Zero-range trimers of two identical ¹⁷⁴Yb bosons and one ⁸⁷Sr atom

Two identical ¹⁷⁴Yb bosons and one ⁸⁷Sr atom are at rest in the continuum, with orbital angular momentum L = 0. Units are such that ħ²/2m = 1/2 and 1. The ¹⁷⁴Yb–⁸⁷Sr pairs alone have zero-range s-wave forces, which act only while the third particle's wave number q is below Λ = 1. The scattering length is a = −50, −100, −3000, ∞, 1000, 300 or 10. Enclose the trimers' energies E = −B.

Bounds and ranges are rounded outwards (lower ends down, upper ends up), with λ rounded up. Percentage excesses and successive ratios come from the printed bounds.

Counting levels. Below the dimer threshold, the number of levels under −B equals the number of eigenvalues above 1 of the Skorniakov–Ter-Martirosian kernel K(q, q′) on 0 < q < Λ (Birman–Schwinger). With k = ħ²/2m, a pair ij and its spectator l have kinetic energy κp² + νq², where κ = kᵢ + kⱼ and ν = kₗ + kᵢkⱼ/κ, and d(q) is the pair's inverse scattering amplitude. Passing a particle k from a pair κ to a pair κ′ contributes w/(π sin φ) times the Legendre function Q₀(z) = artanh(1/z), where sin φ = k/√(κκ′) and w counts the exchanges:
¹⁷⁴Yb–⁸⁷Sr has κ = 3/2 and ν = 5/6, so d(q) = √((5/9)q² + (2/3)B) − 1/a;
w = 1 and sin φ ≈ 0.6667 give K ≈ 0.4775 Q₀[((3/2)q² + (3/2)q′² + B)/(2qq′)]/√(d(q) d(q′)).
These decimals are rounded, and everything is calculated from the unrounded κ, ν and sin φ.

Scale invariance. At B = 1/a = 0 and without the cut-off, K multiplies q^(is − 1/2) by 2w sinh(φs)/[s sin 2φ cosh(πs/2)]. At s = 0 and φ ≈ 0.72973 this becomes 2wφ/sin 2φ, which is at most λ = 1.469. It falls to 1 at s₀ ∈ [0.62384, 0.62385], so when every a is infinite there is an Efimov tower, with energy ratios tending to exp(2π/s₀) ≈ 2.37×10⁴. Since Q₀ is positive and falls as B grows, Schur's test rules out levels below −B if d(q) ≥ λq√(ν/κ) for all q < Λ. Take a = 10, where the threshold is at B ≈ 0.01500. The worst q is Λ, so B ≤ κ(λΛ√(ν/κ) + 1/a)² − νΛ² ≤ 1.31.

Sharper tests. A trace of K² or K⁴ below 1 also excludes levels. For two-sided bounds, K is interpolated at n Gauss points on each of about 6 panels (more at shallower depths). Analyticity bounds the error in the Hilbert–Schmidt norm by a δ ∝ 3⁻ⁿ, and no eigenvalue moves by more. For the lowest level:
test | B ≥ | B ≤ | its excess over the best lower bound | time
Schur's test | – | 1.31 | 4010% | <0.01 s
tr K² < 1 | – | 0.0341 | 7.0% | 0.03 s
tr K⁴ < 1 | – | 0.031947 | 0.22% | 0.03 s
n = 7, δ ≈ 0.11 | 0.024 | 0.046 | 44% | 0.04 s
n = 10, δ ≈ 0.0041 | 0.0315 | 0.0323 | 1.3% | 0.04 s
n = 14, δ ≈ 5.1×10⁻⁵ | 0.031871 | 0.031881 | 0.016% | 0.05 s
n = 19, δ ≈ 2.1×10⁻⁷ | 0.03187590 | 0.03187598 | 0.00025% | 0.07 s
At that level K's largest eigenvalues in size are about 1.000, 0.250, 0.061, 0.016 and 0.004; all but the 1 are slack in the traces. As the depth below threshold shrinks, the three highest eigenvalues rise (uncertified; the trace runs over all, unrounded):
depth | first | second | third | tr K²
2 | 0.0753 | 0.00131 | 3.0×10⁻⁵ | 0.005672
0.2 | 0.4263 | 0.0477 | 0.00615 | 0.1840
0.02 | 0.9582 | 0.2317 | 0.0552 | 0.9750
0.002 | 1.539 | 0.4647 | 0.1317 | 2.602
0.0002 | 2.001 | 0.5999 | 0.1764 | 4.398
2×10⁻⁶ | 2.317 | 0.6696 | 0.1994 | 5.859

The spectrum, with n = 19 (14 for the last column) and up to five levels. Depths are measured from the threshold.
a | threshold B | depths of the levels | any other is shallower than
−50 | 0 | none found | 8×10⁻¹²
−100 | 0 | none found | 8×10⁻¹²
−3000 | 0 | [0.0008519, 0.0008520] | 8×10⁻¹²
∞ | 0 | [0.00089269, 0.00089271]; [3.7699×10⁻⁸, 3.7703×10⁻⁸] | 8×10⁻¹²
1000 | 1.500×10⁻⁶ | [0.001016, 0.001017]; [1.179×10⁻⁶, 1.180×10⁻⁶] | 2×10⁻¹⁰
300 | 1.667×10⁻⁵ | [0.001315, 0.001316]; [3.364×10⁻⁶, 3.365×10⁻⁶] | 2×10⁻⁹
10 | 0.01500 | [0.01687, 0.01688] | 2×10⁻⁶
At a = ∞ successive ratios lie in [23676, 23680], against the limit of about 2.37×10⁴. At a = −3000 the trimer is Borromean, as no pair binds.